Raising a lower bound a few operators at a time: 3 electrons in 5 orbitals of LiBe at 2.50 Å

LiBe, with its nuclei 2.50 Å apart along z. We keep 3 electrons in 5 localized ROHF/cc-pVDZ orbitals of the doublet, and freeze the other 4. Filled in the mean field: 1 = σ(Li–Be). Half filled: 2 = σ′(Li–Be). Empty: 3 = px(Li), 4 = py(Li), 5 = σ*(Li–Be).

Let a_p and b_p remove an up and a down electron from orbital p, and E_pq = a_p†a_q + b_p†b_q. Then H = Σ h_pq E_pq + ½ Σ (pq|rs) (E_pq E_rs − δ_qr E_ps) is defined by these rounded integrals, with h_pq = h_qp and (pq|rs) = (qp|rs) = (rs|pq). Any others are set to zero. That can drop small repulsion integrals. With that and the rounding, this H is only a model of the active space. Energies are in millihartree.
h11 = −859, h22 = −675, h33 = −444, h44 = −444, h55 = −515, h12 = 31, h15 = 114, h25 = 26
(11|11) = 329, (11|22) = 259, (11|33) = 190, (11|44) = 190, (11|55) = 291, (22|22) = 298, (22|33) = 156, (22|44) = 156, (22|55) = 234, (33|33) = 217, (33|44) = 193, (33|55) = 188, (44|44) = 217, (44|55) = 188, (55|55) = 275
(12|12) = 43, (13|13) = 14, (14|14) = 14, (15|15) = 54, (23|23) = 13, (24|24) = 13, (25|25) = 25, (34|34) = 12, (35|35) = 23, (45|45) = 23
(11|12) = 11, (11|15) = −70, (11|25) = −11, (22|12) = −42, (22|15) = −33, (22|25) = −36, (33|12) = 31, (33|15) = 7, (33|25) = 26, (44|12) = 31, (44|15) = 7, (44|25) = 26, (55|12) = 13, (55|15) = −60, (55|25) = −8
(12|15) = 3, (12|25) = 23, (13|23) = 13, (13|35) = 17, (14|24) = 13, (14|45) = 17, (15|25) = 17, (23|35) = 16, (24|45) = 16

E₀ is the lowest energy of this finite-basis H for 3 electrons with total spin 1/2. ⟨H⟩ is linear in the moments γ_pq = ⟨E_pq⟩ and Γ(pq|rs) = ⟨E_pq E_rs⟩ − δ_qr γ_ps, the spin-free one- and two-electron reduced density matrices (RDMs). As H is real, we can take the state to be real, with γ_pq = γ_qp and Γ(pq|rs) = Γ(rs|pq) = Γ(qp|sr). Minimizing ⟨H⟩ over all values of the moments that meet a chosen set of necessary conditions is a semidefinite program, and gives a lower bound (the variational 2-RDM method, or bootstrap).

Our operators are the excitations E_pq, the triplet excitations M_pq = √6 b_p†a_q, the singlet pairs S_pq = b_q a_p + b_p a_q, the triplet pairs T_pq = √6 a_q a_p, the hole pairs S† and T†, and c_p = √2 a_p and c†. The square roots only clear fractions. Averaging a state over all directions of its spin leaves γ and Γ unchanged, so we always do so, for trial states too. Then γ and Γ determine the averages of our operators' products. Normal ordering gives
⟨E_pq†E_rs⟩ = δ_pr γ_qs + Γ(qp|rs)
⟨M_pq†M_rs⟩ = 3δ_pr γ_qs − Γ(qp|rs) − 2Γ(qs|rp)
⟨S_pq†S_rs⟩ = Γ(pr|qs) + Γ(ps|qr)
⟨T_pq†T_rs⟩ = Γ(pr|qs) − Γ(ps|qr)
For holes, add 2δ_pq w_rs + 2δ_rs w_pq − δ_ps w_rq − δ_rq w_ps to each Γ(pq|rs), where w = δ − γ.

The N-representability conditions that we impose are:
- Sum rules, two for the number of electrons and one for the total spin: R = Σ γ_pp − 3, R_pq = Σ_r Γ(pq|rr) − 2γ_pq and V = Σ Γ(pq|qp) are zero.
- Box bounds: 0 ≤ γ_pp ≤ 2, 0 ≤ Γ(pp|qq) ≤ 4, and any other γ is within ±1 and Γ within ±2.
- ⟨A†A⟩ ≥ 0 for each single operator A above.
- The square O†O has ⟨O†O⟩ ≥ 0 for every real combination O of the operators in a chosen basis, so that their moment matrix ⟨A†B⟩ is positive semidefinite. It has a block for each type of operator, and the constant 1 counts as type E. Complete blocks give the P (S, T), Q (S†, T†) and G (E, M) conditions.

This H is small enough to diagonalize, so we do that first. To make a trial state, we take the main kets of the exact lowest state, and optimize and round their amplitudes. This trial state, which we don't normalize, gives an upper bound. In its kets, pq creates the singlet pair a_p†b_q† + a_q†b_p†, pp creates a_p†b_p†, and a lone p creates a_p†.
ψ = 200|11 2⟩ − 19|55 2⟩ − 16|12 5⟩ − 7|15 2⟩ + 7|55 1⟩ + 6|33 1⟩ + 6|44 1⟩ + 5|11 5⟩ − 5|33 2⟩ − 5|44 2⟩
Its energy is U ≈ −1598.854, and its correlation energy, counted from its first ket, is 9.9. The orbitals hold 1.97, 1.00, 0.00, 0.00 and 0.03 electrons. By the gap we mean U minus the lower bound, and by a gain or loss a rise or fall of the lower bound. We also solve with complete blocks beforehand, and use that bound and E₀ to judge our progress and decide when to stop.

We start with these operators in the basis:
Complete blocks: S†
The bound is then −2396.

At each step we look for single operators or small groups that would rule out the current minimizer, and shortlist them, mainly by cheap estimates that use ψ. We try each candidate by solving again, and keep the one that raises the bound most per operator. Those that we show or work through are picked afterwards: the winner, and a sample that favours large gains and violations. Choices are made before rounding, and ties or very near ties are broken arbitrarily. Gains, losses and computed bounds follow from the rounded gaps, so a very small gain or loss shows as zero. Moments, matrix entries, weights and other diagnostics are each rounded from unrounded values, so they can disagree in the last digits, or show as zero when small. Numbers are computed in floating point unless they are called proved. Proved bounds are rounded outwards, and the windows between them come from the printed numbers, as do percentages. By the minimizer we mean the optimal moments, taken near their analytic centre if they aren't unique.

The dual solution is a certificate: it writes ⟨H⟩ as the bound plus nonnegative terms, such as weighted squares. A term's slack is its value in ψ, so the slacks add up to the gap and show where the bound, or ψ, falls short. In a tight certificate, an operator's square can therefore have a large weight only if the operator nearly annihilates ψ. A certificate's split into squares isn't unique, so squares that we quote in different places can come from different splits. In tables, O combines the new operators, and perhaps some already in the basis, so that its square has a negative average at the minimizer.

Step 1. The gap is 797. We try 22 candidates, and show 6.
Terms with most slack, taking at most one from each block: 82(2 + Γ(12|25)) has 153; the square of S25† + 0.59 S33† + 0.59 S44† + 0.31 S55† + … with weight 26 has 103; 44(2 + Γ(15|52)) has 88.
The off-diagonal moments that lower the minimizer's energy most, relative to ψ, are γ15 = −0.91 (0.01 in ψ; coefficient 228 in ⟨H⟩, counting every term with this moment), Γ(15|22) = 2 (0.01 in ψ; coefficient −66 in ⟨H⟩) and Γ(25|33) = −2 (0.00 in ψ; coefficient 52 in ⟨H⟩).
add | O | ⟨O†O⟩ | in ψ | gain
E21, E25 | E25 + 0.7 E21 | −3.2 | 0.34 | 100
M11, M21, M25 | M25 − 0.8 M11 + 0.8 M21 | −13 | 2.2 | 186
S25, S33 | S25 + S33 | −3.8 | 0.04 | 43
T12, T15, T25 | T12 − T15 + T25 | −22 | 2.6 | 329
T12†, T15†, T25† | T12† − 0.9 T15† + 0.9 T25† | −28 | 2.2 | 266
T15†, T25† | T15† − 0.8 T25† | −7.0 | 1.9 | 98
We keep T12, T15 and T25.

If a square averages to −v at the minimizer, forcing it up to zero should raise the bound by about kv²/2, where k is its stiffness. A new operator often gains more than that, since it allows other squares too. One extra solve gives the stiffness of every square: 1/k = gᵀ(∇²Φ)⁻¹g, where g is the gradient of that average with respect to the independent moments, and Φ = −μ Σ log det is the interior-point solver's barrier, summed over the blocks and scalar inequalities, at the central path's point with μ = gap/200. These estimates can be a poor guide, so we leave them out at steps where box bounds account for much of the gap.

Step 2. The gap is 468. We try 22 candidates, and show 12.
(a) The minimizer has Γ(45|45) = −1.74 (0.01 in ψ; coefficient 23 in ⟨H⟩) and Γ(24|54) = −1.00 (0.00 in ψ; coefficient 32 in ⟨H⟩). For A = S44, B = S55, C = S15 and D = S25,
⟨A†A⟩ = 2Γ(44|44) = 0
⟨A†B⟩ = 2Γ(45|45) = −3.48, ⟨B†B⟩ = 2Γ(55|55) = 0
⟨A†C⟩ = 2Γ(14|54) = −0.81, ⟨B†C⟩ = 2Γ(15|55) = −1.16, ⟨C†C⟩ = Γ(11|55) + Γ(15|51) = 0.15
⟨A†D⟩ = 2Γ(24|54) = −2.00, ⟨B†D⟩ = 2Γ(25|55) = 0.08, ⟨C†D⟩ = Γ(12|55) + Γ(15|52) = −0.52, ⟨D†D⟩ = Γ(22|55) + Γ(25|52) = 0
So O = A + 0.9B + 0.5C + 0.5D has ⟨O†O⟩ = −10, against 0.1 in ψ.
Adding S15, S25, S44 and S55 would give the enlarged matrix the lowest eigenvalue −4.4, whose eigenvector's square has stiffness 19, which suggests a gain of 184. They gain 105.
(b) The minimizer has Γ(45|45) = −1.74 (0.01 in ψ; coefficient 23 in ⟨H⟩), Γ(24|54) = −1.00 (0.00 in ψ; coefficient 32 in ⟨H⟩), Γ(22|55) = 0.10, Γ(25|52) = −0.10, Γ(25|55) = 0.04, Γ(44|44) = 0 and Γ(55|55) = 0. For O = S44 + 0.9 S55 + 0.5 S25,
⟨O†O⟩ = 2Γ(44|44) + 1.62Γ(55|55) + 0.25[Γ(22|55) + Γ(25|52)] + 3.6Γ(45|45) + 2Γ(24|54) + 1.8Γ(25|55) = 0.00 + 0.00 + 0.00 − 6.26 − 2.00 + 0.07 = −8.19, against 0.08 in ψ.
Adding S25, S44 and S55 would give eigenvalue −4.0 and stiffness 20, so we expect 160. They gain 61.
Gains from other candidates: E34 and E43 → 36; M24 and M45 → 35; M25 and M44 → 11; M34 and M43 → 36; M35 and M53 → 34; M45 and M54 → 34; S25, S33 and S55 → 61; S33 and S55 → 40; S44 and S55 → 40; T12† and T25† → 38.
We keep S15, S25, S44 and S55. Since S55 takes an electron from the nearly empty σ*(Li–Be), it nearly annihilates ψ, and its square averages to only 0.040 there. The new certificate has S55 in the square of S55 + 0.22 S15 − 0.11 S25, with weight 41.

Step 3. The gap is 363. We try 22 candidates.
Terms with most slack: the square of S55† − 0.91 S15† + 0.77 S33† + 0.65 S12† + … with weight 14 has 89; the square of T25 − 0.51 T15 + 0.51 T12 with weight 45 has 29; 27(1 + γ25) has 28.
Off the diagonal, the energy is lowered most by γ15 = −0.68 (0.01 in ψ; coefficient 228 in ⟨H⟩), γ12 = −1 (−0.01 in ψ; coefficient 62 in ⟨H⟩), Γ(25|33) = −1.17 (0.00 in ψ; coefficient 52 in ⟨H⟩) and γ25 = −1 (0.03 in ψ; coefficient 52 in ⟨H⟩).
As a check, we then solve for each operator not yet in block S, with these gains: S11 → 19; S12 → 14; S13 → 0; S14 → 0; S22 → 10; S23 → 0; S24 → 0; S33 → 101; S34 → 0; S35 → 0; S45 → 0.
The best of these is also the best of our candidates. We keep S33, which takes a singlet pair from px(Li). Since S33 takes an electron from the nearly empty px(Li), it nearly annihilates ψ, and its square averages to only 0.0060 there. The new certificate has S33 in the square of S33 + 0.57 S25 + 0.28 S15 + 0.05 S55 + …, with weight 27, and its cross terms with S33 supply 30 of the coefficient 34 of Γ(13|53) in ⟨H⟩.

Step 4. The gap is 261.6. We try 22 candidates, and show 10.
Terms with most slack: the square of S25† − 0.8 S55† + 0.65 S15† − 0.48 S22† + … with weight 24 has 99; the square of T25 − 0.53 T15 + 0.4 T12 with weight 57 has 22.
(a) The minimizer has Γ(24|45) = −1.95 (0.00 in ψ; coefficient 32 in ⟨H⟩), γ22 = 0.79, γ44 = 0.16, Γ(22|55) = 0.12, Γ(25|44) = −0.37, Γ(25|52) = −0.06 and Γ(44|44) = 0. For O = M44 − 0.8 M52,
⟨O†O⟩ = [3γ44 − 3Γ(44|44)] + 0.64[3γ22 − 2Γ(22|55) − Γ(25|52)] + 1.6[2Γ(24|45) + Γ(25|44)] = 0.48 + 1.40 − 6.83 = −4.95, against 1.9 in ψ.
Adding M44 and M52 would give eigenvalue −3.0 and stiffness 4.5, so we expect 20. They gain 15.5.
(b) The minimizer has Γ(13|23) = −0.40 (−0.03 in ψ; coefficient 26 in ⟨H⟩), Γ(12|51) = −0.62 (−0.02 in ψ; coefficient 6 in ⟨H⟩), Γ(11|25) = −0.39 (0.05 in ψ; coefficient −22 in ⟨H⟩), Γ(11|22) = 1.30, Γ(11|55) = 0.14, Γ(12|21) = −0.37, Γ(13|53) = 0.00, Γ(15|51) = 0.11 and Γ(33|33) = 0. For O = S12 + S33 + 0.9 S15,
⟨O†O⟩ = [Γ(11|22) + Γ(12|21)] + 2Γ(33|33) + 0.81[Γ(11|55) + Γ(15|51)] + 4Γ(13|23) + 1.8[Γ(11|25) + Γ(12|51)] + 3.6Γ(13|53) = 0.93 + 0.00 + 0.20 − 1.60 − 1.82 + 0.00 = −2.29, against 0.93 in ψ.
Adding S12 would give eigenvalue −1.2 and stiffness 40, so we expect 29. It gains 27.7.
(c) The minimizer has Γ(22|25) = −0.83 (0.00 in ψ; coefficient −72 in ⟨H⟩) and Γ(22|22) = 0. For O = S22 + S25,
⟨O†O⟩ = 2Γ(22|22) + [Γ(22|55) + Γ(25|52)] + 4Γ(22|25) = 0.00 + 0.06 − 3.32 = −3.26, against 0.02 in ψ.
Adding S22 would give eigenvalue −2.4 and stiffness 6.5, so we expect 19. It gains 14.6.
Gains from other candidates: the constant, E12 and E15 → 36.5; E21, E22 and E25 → 19.3; E22 and E25 → 13.9; M25 and M33 → 26.3; M25, M33 and M44 → 58.7; T12†, T15† and T25† → 49.2; c1, c2 and c5 → 30.8.
We keep S12, which takes a singlet pair from σ(Li–Be) and σ′(Li–Be). The new certificate has S12 in the square of S15 + 0.73 S25 + 0.54 S33 + 0.52 S12 + …, with weight 25, and its cross terms with S12 supply 19 of the coefficient 46 of Γ(12|25) in ⟨H⟩.

Step 5. The gap is 233.9. We try 22 candidates, and show 8.
Slack in each block or other part of the certificate, leaving out any that rounds to zero: single operators 3, S 6, S† 194, T 31.
Off the diagonal, the energy is lowered most by γ15 = −0.57 (0.01 in ψ; coefficient 228 in ⟨H⟩), Γ(23|35) = −1.34 (0.00 in ψ; coefficient 32 in ⟨H⟩), Γ(24|45) = −1.34 (0.00 in ψ; coefficient 32 in ⟨H⟩) and γ12 = −0.63 (−0.01 in ψ; coefficient 62 in ⟨H⟩).
The minimizer has γ15 = −0.57 (0.01 in ψ; coefficient 228 in ⟨H⟩) and Γ(11|22) = 0.72 (1.96 in ψ). For A = T12† and B = T25†,
⟨A†A⟩ = 6 − 3γ11 − 3γ22 + Γ(11|22) − Γ(12|21) = 0
⟨A†B⟩ = 3γ15 + Γ(12|25) − Γ(15|22) = −2.03, ⟨B†B⟩ = 6 − 3γ22 − 3γ55 + Γ(22|55) − Γ(25|52) = 4.31
So O = A + 0.4B has ⟨O†O⟩ = −0.93, against 0.42 in ψ.
Adding T12† and T25† would give eigenvalue −0.81 and stiffness 43, so we expect 14. They gain 20.7.
Other candidates:
add | lowest eigenvector of the enlarged matrix | eigenvalue −v | eigenvector's square in ψ | k | kv²/2 | gain
1, E12, E15 | 0.7 E15 + 0.6 E12 + 0.4 | −0.82 | 0.20 | 74 | 25 | 21.6
M23, M53 | 0.7 M23 − 0.7 M53 | −1.5 | 0.01 | 2.7 | 3.0 | 0.0
M25, M33 | 0.7 M25 − 0.7 M33 | −2.7 | 0.02 | 2.9 | 11 | 13.0
M25, M44 | 0.7 M25 − 0.7 M44 | −2.7 | 0.02 | 2.9 | 11 | 13.0
S11 | 0.7 S15 + 0.5 S12 + 0.4 S11 + 0.2 S55 + … | −1.0 | 1.0 | 23 | 12 | 24.0
S13, S23, S35 | 0.7 S35 + 0.6 S23 + 0.4 S13 | −2.2 | <0.01 | 61 | 148 | 71.9
S14, S24, S45 | 0.7 S45 + 0.6 S24 + 0.4 S14 | −2.2 | <0.01 | 61 | 148 | 71.9
We keep S11, which takes a singlet pair from σ(Li–Be). The new certificate has S11 in the square of S15 + 0.47 S12 + 0.35 S11 + 0.07 S25 + …, with weight 36, and its cross terms with S11 supply 3.6 of the coefficient 6 of Γ(12|15) in ⟨H⟩.

Step 6. The gap is 209.9. We try 22 candidates, and show 14.
(a) The minimizer has γ15 = −0.45 (0.01 in ψ; coefficient 228 in ⟨H⟩) and γ12 = −0.42 (−0.01 in ψ; coefficient 62 in ⟨H⟩). For A = T12†, B = T15† and C = T25†,
⟨A†A⟩ = 6 − 3γ11 − 3γ22 + Γ(11|22) − Γ(12|21) = 0.14
⟨A†B⟩ = −3γ25 + Γ(11|25) − Γ(12|51) = 0.85, ⟨B†B⟩ = 6 − 3γ11 − 3γ55 + Γ(11|55) − Γ(15|51) = 0.09
⟨A†C⟩ = 3γ15 + Γ(12|25) − Γ(15|22) = −2.05, ⟨B†C⟩ = −3γ12 + Γ(12|55) − Γ(15|52) = 1.10, ⟨C†C⟩ = 6 − 3γ22 − 3γ55 + Γ(22|55) − Γ(25|52) = 3.54
So O = A − 0.8B + 0.6C has ⟨O†O⟩ = −3.4, against 1.0 in ψ.
Adding T12†, T15† and T25† would give eigenvalue −1.7 and stiffness 11, so we expect 16. They gain 27.0.
(b) The minimizer has Γ(23|35) = −1.16 (0.00 in ψ; coefficient 32 in ⟨H⟩) and Γ(25|33) = −0.38 (0.00 in ψ; coefficient 52 in ⟨H⟩). For A = S35, B = S23 and C = S13,
⟨A†A⟩ = Γ(33|55) + Γ(35|53) = 0
⟨A†B⟩ = Γ(23|35) + Γ(25|33) = −1.54, ⟨B†B⟩ = Γ(22|33) + Γ(23|32) = 0
⟨A†C⟩ = Γ(13|35) + Γ(15|33) = −0.96, ⟨B†C⟩ = Γ(12|33) + Γ(13|32) = 0.00, ⟨C†C⟩ = Γ(11|33) + Γ(13|31) = 0.11
So O = A + 0.9B + 0.5C has ⟨O†O⟩ = −3.7, against less than 0.01 in ψ.
Adding S13, S23 and S35 would give eigenvalue −1.8 and stiffness 84, so we expect 136. They gain 62.1, though none of them helps alone.
(c) The minimizer has γ15 = −0.45 (0.01 in ψ; coefficient 228 in ⟨H⟩), Γ(12|25) = −0.35 (−0.13 in ψ; coefficient 46 in ⟨H⟩), γ11 = 1.82, γ55 = 0.17, Γ(12|21) = −0.53 and Γ(25|52) = −0.13. For O = E25 + 0.5 E21,
⟨O†O⟩ = [γ55 + Γ(25|52)] + 0.25[γ11 + Γ(12|21)] + [γ15 + Γ(12|25)] = 0.04 + 0.32 − 0.80 = −0.44, against 0.15 in ψ.
Adding E21 and E25 would give eigenvalue −0.34 and stiffness 100, so we expect 5.8. They gain 6.5.
Gains from other candidates: M21 and M25 → 4.3; M23 and M53 → 0.0; M25 and M33 → 6.6; M25, M33 and M44 → 38.6; M25, M33 and M52 → 9.9; M25 and M44 → 6.6; S13 and S35 → 11.0; S14, S24 and S45 → 62.1; S22 → 10.5; S24 and S45 → 26.3; T12† and T25† → 18.5.
We keep S13, S23 and S35. The new certificate has S13 in the square of S35 + 0.53 S23 + 0.33 S13, with weight 64, and its cross terms with S13 supply 22 of the coefficient 62 of Γ(12|33) in ⟨H⟩.

Step 7. The gap is 147.8. We try 22 candidates, and show 8.
Slack by part: S 21, S† 98, T 29.
Terms with most slack: the square of S45† + 0.87 S14† + 0.84 S24† with weight 19 has 51; the square of T25 − 0.52 T15 + 0.51 T12 with weight 45 has 28; the square of S25 + 0.9 S15 − 0.66 S55 − 0.24 S12 + … with weight 35 has 16.
(a) The minimizer has Γ(22|25) = 0.81 (0.00 in ψ; coefficient −72 in ⟨H⟩), Γ(22|22) = 0, Γ(22|55) = 0.10 and Γ(25|52) = −0.08. For O = S22 − S25,
⟨O†O⟩ = 2Γ(22|22) + [Γ(22|55) + Γ(25|52)] − 4Γ(22|25) = 0.00 + 0.02 − 3.24 = −3.22, against 0.02 in ψ.
Adding S22 would give eigenvalue −2.1 and stiffness 14, so we expect 31. It gains 24.4.
(b) The minimizer has Γ(14|45) = −0.39 (0.00 in ψ; coefficient 34 in ⟨H⟩), Γ(15|44) = −0.54 (0.00 in ψ; coefficient 14 in ⟨H⟩), γ44 = 0.01, γ55 = 0.12, Γ(11|55) = 0.12, Γ(15|51) = 0.08 and Γ(44|44) = 0.01. For O = M15 − M44,
⟨O†O⟩ = [3γ55 − 2Γ(11|55) − Γ(15|51)] + [3γ44 − 3Γ(44|44)] + 2[2Γ(14|45) + Γ(15|44)] = 0.04 + 0.00 − 2.64 = −2.60, against 0.08 in ψ.
Adding M15 and M44 would give eigenvalue −1.3 and stiffness 1.4, so we expect 1.2. They gain 0.0. The new minimizer satisfies this square mainly by moving Γ(14|45) from −0.39 to 0.93.
Gains from other candidates: E21, E22 and E25 → 11.6; E22 and E25 → 6.3; E22, E25 and E52 → 10.4; M22 and M25 → 12.8; M22, M25 and M44 → 19.2; M24 and M54 → 9.2.
We keep S22, which takes a singlet pair from σ′(Li–Be). The new certificate has S22 in the square of S22 − 0.38 S25 + 0.28 S15 + 0.17 S55 + …, with weight 24, and its cross terms with S22 supply −36 of the coefficient −72 of Γ(22|25) in ⟨H⟩.

Step 8. The gap is 123.4. We try 22 candidates, and show 7.
Off the diagonal, the energy is lowered most by γ15 = −0.29 (0.01 in ψ; coefficient 228 in ⟨H⟩), Γ(25|44) = −0.86 (0.00 in ψ; coefficient 52 in ⟨H⟩) and Γ(24|45) = −0.93 (0.00 in ψ; coefficient 32 in ⟨H⟩).
add | eigenvector | −v | in ψ | k | kv²/2 | gain
E12, E15 | 0.7 E12 + 0.7 E15 | −0.55 | 0.026 | 100 | 15 | 12.5
E21, E25 | 0.9 E25 + 0.4 E21 | −0.31 | 0.10 | 99 | 4.8 | 4.7
M12, M15 | 0.7 M15 + 0.7 M12 | −0.67 | 0.059 | 35 | 7.9 | 11.2
M21, M25 | 0.9 M25 + 0.4 M21 | −0.17 | 0.53 | 55 | 0.8 | 0.7
M24, M54 | 0.7 M24 − 0.7 M54 | −2.7 | 0.01 | 1.6 | 5.8 | 13.8
M25, M44 | 0.7 M44 − 0.7 M25 | −2.6 | 0.02 | 1.6 | 5.4 | 13.4
S24, S45 | 0.7 S24 + 0.7 S45 | −1.8 | <0.01 | 80 | 130 | 39.9
We keep S24 and S45. The new certificate has S24 in the square of S24 + 0.92 S45, with weight 14, and its cross terms with S24 supply 25 of the coefficient 32 of Γ(24|45) in ⟨H⟩.

Step 9. The gap is 83.5. We try 22 candidates, and show 9.
Terms with most slack: the square of T25 + 0.53 T12 − 0.53 T15 with weight 43 has 30; the square of S15† − 0.49 S11† − 0.41 S12† − 0.33 S55† + … with weight 42 has 20.
(a) The minimizer has Γ(15|44) = −0.62 (0.00 in ψ; coefficient 14 in ⟨H⟩), Γ(14|45) = −0.24 (0.00 in ψ; coefficient 34 in ⟨H⟩), Γ(11|44) = 0.03, Γ(14|41) = 0.03, Γ(44|55) = 0 and Γ(45|54) = 0. For O = S14 + S45,
⟨O†O⟩ = [Γ(11|44) + Γ(14|41)] + [Γ(44|55) + Γ(45|54)] + 2[Γ(14|45) + Γ(15|44)] = 0.06 + 0.00 − 1.72 = −1.66, against less than 0.01 in ψ.
Adding S14 would give eigenvalue −1.0 and stiffness 99, so we expect 50. It gains 31.3.
(b) The minimizer has γ15 = −0.32 (0.01 in ψ; coefficient 228 in ⟨H⟩) and Γ(15|22) = 0.47 (0.01 in ψ; coefficient −66 in ⟨H⟩). For A = T12† and B = T25†,
⟨A†A⟩ = 6 − 3γ11 − 3γ22 + Γ(11|22) − Γ(12|21) = 0.12
⟨A†B⟩ = 3γ15 + Γ(12|25) − Γ(15|22) = −1.88, ⟨B†B⟩ = 6 − 3γ22 − 3γ55 + Γ(22|55) − Γ(25|52) = 3.17
So O = A + 0.5B has ⟨O†O⟩ = −1.0, against 0.66 in ψ.
Adding T12† and T25† would give eigenvalue −0.78 and stiffness 36, so we expect 11. They gain 12.4.
(c) The minimizer has γ25 = −0.31 (0.03 in ψ; coefficient 52 in ⟨H⟩), γ22 = 0.88, γ55 = 0.19, Γ(11|22) = 1.54, Γ(11|25) = 0.10, Γ(11|55) = 0.17, Γ(12|21) = −0.67, Γ(12|51) = −0.38 and Γ(15|51) = 0.06. For O = M12 + M15,
⟨O†O⟩ = [3γ22 − 2Γ(11|22) − Γ(12|21)] + [3γ55 − 2Γ(11|55) − Γ(15|51)] + 2[3γ25 − 2Γ(11|25) − Γ(12|51)] = 0.23 + 0.17 − 1.50 = −1.10, against 0.12 in ψ.
Adding M12 and M15 would give eigenvalue −0.55 and stiffness 29, so we expect 4.4. They gain 4.8.
Gains from other candidates: E12 and E15 → 7.7; E21, E25 and E44 → 6.5; M11 and M25 → 2.9; M14 and M54 → 0.0; T12† and T15† → 13.5; T12†, T15† and T25† → 32.3.
We keep S14, which takes a singlet pair from σ(Li–Be) and py(Li). The new certificate has S14 in the square of S45 + 0.76 S24 + 0.33 S14, with weight 52, and its cross terms with S14 supply all of the coefficient 34 of Γ(14|45) in ⟨H⟩.

Step 10. The gap is 52.2. We try 22 candidates, and show 7.
Terms with most slack: the square of T25 − 0.54 T15 + 0.45 T12 with weight 51 has 24; the square of S15† − 0.45 S22† − 0.4 S11† + 0.37 S25† + … with weight 44 has 17.
Off the diagonal, the energy is lowered most by γ15 = −0.17 (0.01 in ψ; coefficient 228 in ⟨H⟩), Γ(15|22) = 0.39 (0.01 in ψ; coefficient −66 in ⟨H⟩) and Γ(25|33) = −0.38 (0.00 in ψ; coefficient 52 in ⟨H⟩).
add | eigenvector | −v | in ψ | k | kv²/2 | gain
E12, E15 | 0.7 E12 + 0.7 E15 | −0.65 | 0.026 | 83 | 18 | 13.1
M11, M25 | 0.8 M11 − 0.6 M25 | −0.62 | 0.043 | 68 | 13 | 12.5
M11, M52 | M11 − 0.3 M52 | −0.19 | 0.25 | 43 | 0.8 | 1.6
T13, T23, T35 | 0.7 T35 − 0.6 T23 − 0.4 T13 | −0.94 | <0.001 | 0.12 | 0.1 | 0.0
T23, T35 | 0.7 T23 − 0.7 T35 | −0.75 | 0.001 | 0.15 | <0.1 | 0.0
T24, T45 | 0.7 T24 − 0.7 T45 | −0.75 | 0.001 | 0.15 | <0.1 | 0.0
T12†, T15† | 0.7 T15† − 0.7 T12† | −1.4 | 0.05 | 23 | 23 | 16.9
We keep T12† and T15†. The new certificate has T12† in the square of T15† − 0.95 T12†, with weight 12, and its cross terms with T12† supply all of the coefficient −22 of Γ(11|25) in ⟨H⟩.

Step 11. The gap is 35.3. We try 22 candidates, and show 9.
Terms with most slack: the square of T25 + 0.34 T12 + … with weight 67 has 18; the square of S15† − 0.45 S11† − 0.41 S12† − 0.22 S55† + … with weight 59 has 9.
(a) The minimizer has Γ(15|33) = −0.34 (0.00 in ψ; coefficient 14 in ⟨H⟩), Γ(15|44) = −0.34 (0.00 in ψ; coefficient 14 in ⟨H⟩), γ33 = 0.01, γ44 = 0.01, γ55 = 0.14, Γ(15|51) = 0.02, Γ(33|33) = 0.01, Γ(33|44) = 0 and Γ(44|44) = 0.01. For O = E15 + 0.8 E33 + 0.8 E44,
⟨O†O⟩ = [γ55 + Γ(15|51)] + 0.64[γ33 + Γ(33|33)] + 0.64[γ44 + Γ(44|44)] + 1.6Γ(15|33) + 1.6Γ(15|44) + 1.28Γ(33|44) = 0.16 + 0.01 + 0.01 − 0.54 − 0.54 + 0.00 = −0.90, against 0.027 in ψ.
Adding E15, E33 and E44 would give eigenvalue −0.40 and stiffness 530, so we expect 42, except that a gain can't exceed the gap. They gain 27.6.
(b) The minimizer has γ15 = −0.16 (0.01 in ψ; coefficient 228 in ⟨H⟩) and Γ(15|22) = 0.46 (0.01 in ψ; coefficient −66 in ⟨H⟩). For A = T12† and B = T25†,
⟨A†A⟩ = 6 − 3γ11 − 3γ22 + Γ(11|22) − Γ(12|21) = 0.11
⟨A†B⟩ = 3γ15 + Γ(12|25) − Γ(15|22) = −1.38, ⟨B†B⟩ = 6 − 3γ22 − 3γ55 + Γ(22|55) − Γ(25|52) = 2.86
So O = A + 0.4B has ⟨O†O⟩ = −0.54, against 0.42 in ψ.
Adding T25† would give eigenvalue −0.46 and stiffness 45, so we expect 4.8. It gains 7.2.
Gains from other candidates: E12 and E52 → 1.0; E14 and E54 → 0.0; E21 and E25 → 9.2; M11 and M55 → 0.1; M13 and M53 → 0.0; M15, M33 and M44 → 8.6; T13 and T35 → 0.0.
We keep E15, E33 and E44.

Step 12. The gap is 7.68. We try 22 candidates, and show 8.
Off the diagonal, the energy is lowered most by Γ(15|15) = −0.30 (−0.19 in ψ; coefficient 54 in ⟨H⟩), Γ(12|25) = −0.26 (−0.13 in ψ; coefficient 46 in ⟨H⟩) and Γ(15|22) = 0.10 (0.01 in ψ; coefficient −66 in ⟨H⟩).
add | eigenvector | −v | in ψ | k | kv²/2 | gain
E12, E51 | 0.7 E15 + 0.5 E12 + 0.3 E33 + 0.3 E44 + … | −0.064 | 0.018 | 760 | 1.6 | 3.95
E12, E51, E52 | 0.7 E12 + 0.6 E15 + 0.3 E33 + 0.3 E44 + … | −0.11 | 0.019 | 420 | 2.5 | 5.11
E12, E52 | 0.8 E12 + 0.5 E15 + 0.3 E33 + 0.3 E44 + … | −0.092 | 0.022 | 500 | 2.1 | 3.20
E25 | 0.5 E33 + 0.5 E44 + 0.5 E25 + 0.4 E15 | −0.020 | 0.015 | 1600 | 0.32 | 1.14
E51 | 0.8 E15 + 0.4 E33 + 0.4 E44 + 0.1 E51 | −0.033 | 0.010 | 4500 | 2.5 | 2.49
E52 | 0.7 E15 + 0.5 E33 + 0.5 E44 + 0.09 E52 | −0.0074 | 0.015 | 15000 | 0.41 | 0.67
T14, T45 | 0.7 T14 − 0.7 T45 | −0.060 | 0.0014 | 200 | 0.36 | 0.36
T23, T35 | 0.7 T23 − 0.7 T35 | −0.064 | 0.0010 | 0.019 | <0.01 | 0.00
We keep E51, which moves an electron from σ(Li–Be) to σ*(Li–Be). To see why E15 and E51 go together, note that E15|55 2⟩ = E51|11 2⟩. These kets have amplitudes −19 and 200 in ψ, so they cancel in E15 + 0.095 E51. Its square averages to 0.0013 in ψ, against 0.019 for E15 alone. The new certificate has E51 in the square of E15 + 0.54 E33 + 0.54 E44 + 0.12 E51, with weight 72, and its cross terms with E51 supply 18 of the coefficient 54 of Γ(15|15) in ⟨H⟩.

Step 13. The gap is 5.19. We try 22 candidates, and show 6.
Terms with most slack: the square of T15 − 0.39 T25 − 0.09 T12 with weight 31 has 1.2; the square of S25 + 0.97 S55 + 0.63 S33 + 0.63 S44 + … with weight 16 has 1.0; the square of S12† + 0.36 S11† − 0.29 S22† − 0.25 S15† + … with weight 52 has 0.9.
Off the diagonal, the energy is lowered most by Γ(12|25) = −0.22 (−0.13 in ψ; coefficient 46 in ⟨H⟩), Γ(11|15) = 0.031 (0.009 in ψ; coefficient −140 in ⟨H⟩) and Γ(15|15) = −0.23 (−0.19 in ψ; coefficient 54 in ⟨H⟩).
add | eigenvector | −v | in ψ | k | kv²/2 | gain
E12 | 0.7 E15 + 0.6 E12 + 0.3 E33 + 0.3 E44 + … | −0.028 | 0.014 | 1400 | 0.55 | 1.46
E21, E25 | 0.7 E25 + 0.4 E33 + 0.4 E44 + 0.3 E15 + … | −0.044 | 0.013 | 1100 | 1.1 | 2.07
E25 | 0.5 E25 + 0.5 E33 + 0.5 E44 + 0.4 E15 + … | −0.023 | 0.012 | 2200 | 0.58 | 1.59
E52 | 0.8 E15 + 0.4 E33 + 0.4 E44 + 0.09 E52 + … | −0.0089 | 0.0071 | 18000 | 0.71 | 0.88
M25, M55 | 0.9 M55 + 0.5 M25 | −0.031 | 0.023 | 560 | 0.27 | 0.30
T25† | 0.8 T15† − 0.6 T12† − 0.03 T25† | −0.0031 | 0.042 | 3600 | 0.02 | 0.04
We keep E25, which moves an electron from σ*(Li–Be) to σ′(Li–Be). The new certificate has E25 in the square of E15 + 0.56 E33 + 0.56 E44 + 0.49 E25 + …, with weight 71, and its cross terms with E25 supply 39 of the coefficient 52 of Γ(25|44) in ⟨H⟩.

Step 14. The gap is 3.60. We try 22 candidates, and show 11.
Slack by part: single operators 0.08, E 0.93, S 0.93, S† 0.58, T 0.98, T† 0.10.
Terms with most slack: the square of E15 + 0.56 E33 + 0.56 E44 + 0.49 E25 + … with weight 71 has 0.9; the square of T15 − 0.05 T12 + 0.05 T25 with weight 31 has 0.7.
(a) The minimizer has Γ(12|51) = −0.058 (−0.024 in ψ; coefficient 6 in ⟨H⟩). For A = E15, B = E12 and C = E51,
⟨A†A⟩ = γ55 + Γ(15|51) = 0.035
⟨A†B⟩ = γ25 + Γ(12|51) = −0.023, ⟨B†B⟩ = γ22 + Γ(12|21) = 0.025
⟨A†C⟩ = Γ(15|15) = −0.235, ⟨B†C⟩ = Γ(12|15) = 0.00, ⟨C†C⟩ = γ11 + Γ(15|51) = 1.95
So O = A + 0.7B + 0.1C has ⟨O†O⟩ = −0.012, against 0.020 in ψ.
Adding E12 would give eigenvalue −0.017 and stiffness 1700, so we expect 0.25. It gains 0.35.
(b) The minimizer has Γ(24|45) = 0.015 (0.000 in ψ; coefficient 32 in ⟨H⟩), Γ(25|44) = −0.015 (0.000 in ψ; coefficient 52 in ⟨H⟩), Γ(22|44) = 0, Γ(24|42) = 0, Γ(44|55) = 0.009 and Γ(45|54) = −0.009. For O = T24 − 0.7 T45,
⟨O†O⟩ = [Γ(22|44) − Γ(24|42)] + 0.49[Γ(44|55) − Γ(45|54)] − 1.4[Γ(24|45) − Γ(25|44)] = 0.000 + 0.009 − 0.042 = −0.033, against 0.0018 in ψ.
Adding T24 and T45 would give eigenvalue −0.022 and stiffness 30, so we expect 0.01. They gain 0.00.
(c) The minimizer has Γ(12|51) = −0.058 (−0.024 in ψ; coefficient 6 in ⟨H⟩), γ22 = 0.974 (0.996 in ψ), Γ(12|25) = −0.184 (−0.13 in ψ; coefficient 46 in ⟨H⟩), γ25 = 0.035, γ55 = 0.04, Γ(12|21) = −0.949, Γ(15|25) = −0.05, Γ(15|51) = 0.00 and Γ(25|52) = 0.00. For O = E12 + 0.5 E15 + 0.2 E52,
⟨O†O⟩ = [γ22 + Γ(12|21)] + 0.25[γ55 + Γ(15|51)] + 0.04[γ22 + Γ(25|52)] + [γ25 + Γ(12|51)] + 0.4Γ(12|25) + 0.2Γ(15|25) = 0.025 + 0.010 + 0.039 − 0.023 − 0.074 − 0.010 = −0.033, against 0.014 in ψ.
Adding E12 and E52 would give eigenvalue −0.042 and stiffness 1300, so we expect 1.1. They gain 1.10, and separately they gain 0.35 and 0.27.
Gains from other candidates: the constant → 0.13; E11 → 0.12; E13 and E31 → 0.01; E21 → 0.48; E52 → 0.27; M12, M15 and M51 → 0.01; M15, M22 and M51 → 0.05; T25† → 0.01.
We keep E12 and E52. Note that E12|12 5⟩ = 2 E52|11 2⟩ and E12|15 2⟩ = −E52|11 2⟩. In ψ, |12 5⟩, |15 2⟩ and |11 2⟩ have amplitudes −16, −7 and 200, so they cancel in E12 + 0.12 E52. Its square averages to 0.0077 in ψ, against 0.025 for E12 alone. The new certificate has E52 in the square of E12 + 0.84 E15 + 0.6 E33 + 0.21 E52 + …, with weight 33, and its cross terms with E52 supply 14 of the coefficient 46 of Γ(12|25) in ⟨H⟩.

With 26 operators added, the bound is −1601.358 and the gap is 2.504. We stop here to keep the program small.

To judge what completing one block would gain, we can add up kv²/2 over the negative eigenvectors that it would have at the last minimizer:
block | lowest eigenvalue | Σ kv²/2 | gain
E | −0.0077 | 0.16 | 0.356
M | −0.024 | 0.31 | 0.853
S | 0 | 0 | 0.000
T | −0.0050 | 0.004 | 0.133
T† | 0.027 | 0 | 0.000
Completing every block, which gives all of P, Q and G, would leave a gap of 0.966. Adding the T1 and T2 conditions as well, ⟨O†O + OO†⟩ ≥ 0 for every cubic O, would leave 0.051.

To see which of the first 13 choices still matter, we take each out of the final basis in turn:
operators | gain when added | loss if removed now
T12, T15, T25 | 329 | 0.425
S15, S25, S44, S55 | 105 | 107.6
S33 | 101 | 59.7
S12 | 27.7 | 8.82
S11 | 24.0 | 3.45
S13, S23, S35 | 62.1 | 53.0
S22 | 24.4 | 10.64
S24, S45 | 39.9 | 53.0
S14 | 31.3 | 19.02
T12†, T15† | 16.9 | 0.000
E15, E33, E44 | 27.6 | 30.1
E51 | 2.49 | 1.93
E25 | 1.59 | 0.061

A cheaper search takes the candidate with the highest score per operator at each step, without trying the others. Let −v be the lowest eigenvalue that the candidate's block would have at the minimizer, and s the average in ψ of that eigenvector's square. To offset the factors √6, we divide the violations in blocks M, T and T† by 3 before comparing them. From the same start, each score picks up to 13 operators, and stops sooner if it finds no candidate that fits. These are its picks, and the gap after each:
By the violation v: S33 and S55 → 760; S44 → 715; S22 → 661; S25 → 629; S15 → 589; E12 and E15 → 476; E25 → 391; E21 → 259.6; E22 → 183.5; E44 → 183.5; E33 → 140.3.
By the relative violation v/(v + s): E34 and E43 → 770; M34 and M43 → 770; S33 and S44 → 752; S22 → 728; S15 → 675; S25 → 607; S55 → 589; S12 → 566; S11 → 528.
By their product v²/(v + s): S33 and S55 → 760; S44 → 715; S22 → 661; S25 → 629; S15 → 589; E12 and E15 → 476; E25 → 391; E21 → 259.6; E22 → 183.5; E44 → 183.5; E33 → 140.3.
The search above left 147.8 after 13 operators.

For a proof in whole numbers, we take the conditions that we chose, and leave out operators or split blocks wherever that loses little. We then search for whole numbers near their sum-of-squares certificate for 40⟨H⟩, by lattice reduction and simulated annealing, having found nothing good enough for 10⟨H⟩ or 20⟨H⟩. Each Gram matrix Z below is given by its lower triangle. It is positive semidefinite, since in Gaussian elimination no pivot is negative, and a zero pivot has only zeros beside it, and so Σ Z_AB ⟨A†B⟩ ≥ 0.

E15: 3698
E12: 612 1384
E33: 1405 590 666
E44: 1405 590 641 652
E52: 284 276 172 173 63
E25: 259 −74 60 59 0 61
E51: 428 60 159 159 31 34 50
Pivots: 3698, 1283, 33, 17, 0.22, 20, 0.08

S25: 2552
S44: 314 2013
S33: 314 118 2006
S15: 477 362 362 1537
S55: −253 225 225 −168 1524
S22: −705 132 132 394 221 850
S12: 382 222 222 34 137 −90 103
S11: −16 98 98 −21 190 24 31 29
Pivots: 2552, 1974, 1964, 1358, 1406, 433, 0.09, 0.03

S35: 2632
S13: 680 2272
S23: 640 520 2232
Pivots: 2632, 2096, 2016

S45: 2632
S14: 680 2272
S24: 640 520 2232
Pivots: 2632, 2096, 2016

S12†: 1947
S11†: 124 1282
S22†: −815 406 517
S15†: −584 −397 103 299
S25†: 262 46 −99 −87 36
S55†: 44 136 29 −50 9 15
S33†: 38 42 −2 −22 6 5 2
S44†: 38 42 −2 −22 6 5 2 2
Pivots: 1947, 1274, 11, 9.1, 0.07, 0.05, 0.005, 0

T15: 1712
T12: −58 2
Pivots: 1712, 0.04

Single squares, with |O|² = O†O: 2192|S34|²
Sum rules: −17408 R + 4814 R11 + 260 R12 − 3928 R15 + 3494 R22 + 336 R25 + 514 R33 + 514 R44 + 3278 R55 − 856 V
Subtract the averages of all these from 40⟨H⟩. For example, these coefficients of 40⟨H⟩ split as follows:
γ15: 9120 = 1264 (S†) + 7856 (sum rules)
γ25: 2080 = 1224 (E) + 1528 (S†) − 672 (sum rules)
Γ(11|15): −5600 = −84 (S) − 1588 (S†) − 3928 (sum rules)
Γ(11|25): −880 = 68 (S) − 1168 (S†) − 116 (T) + 336 (sum rules)
Γ(12|21): 1720 = 1384 (E) + 103 (S) + 1947 (S†) − 2 (T) − 1712 (sum rules)
Γ(12|25): 1840 = 552 (E) + 764 (S) + 524 (S†)
Γ(13|23): 1040 = 888 (S) + 152 (S†)
Γ(14|24): 1040 = 888 (S) + 152 (S†)
Γ(15|15): 2160 = 856 (E) + 760 (S) + 544 (S†)
Γ(15|25): 1360 = 636 (E) + 548 (S) + 176 (S†)
The remainder is −64060 + 18γ33 + 32γ44 + 588Γ(22|22) + 3218Γ(33|44) + 1096Γ(33|55) + 1096Γ(44|55), which by the box bounds is at least −64060.
So E₀ ≥ −64060/40. The computed bound was −1601.358, so this shorter proof gives up 0.142.

With the trial state, we have proved −1601.500 ≤ E₀ ≤ −1598.854, a window of 2.646, or 27% of ψ's correlation energy. Our earlier diagonalization gave E₀ ≈ −1598.872, so the lower bound is off by 2.628 and the upper by 0.018.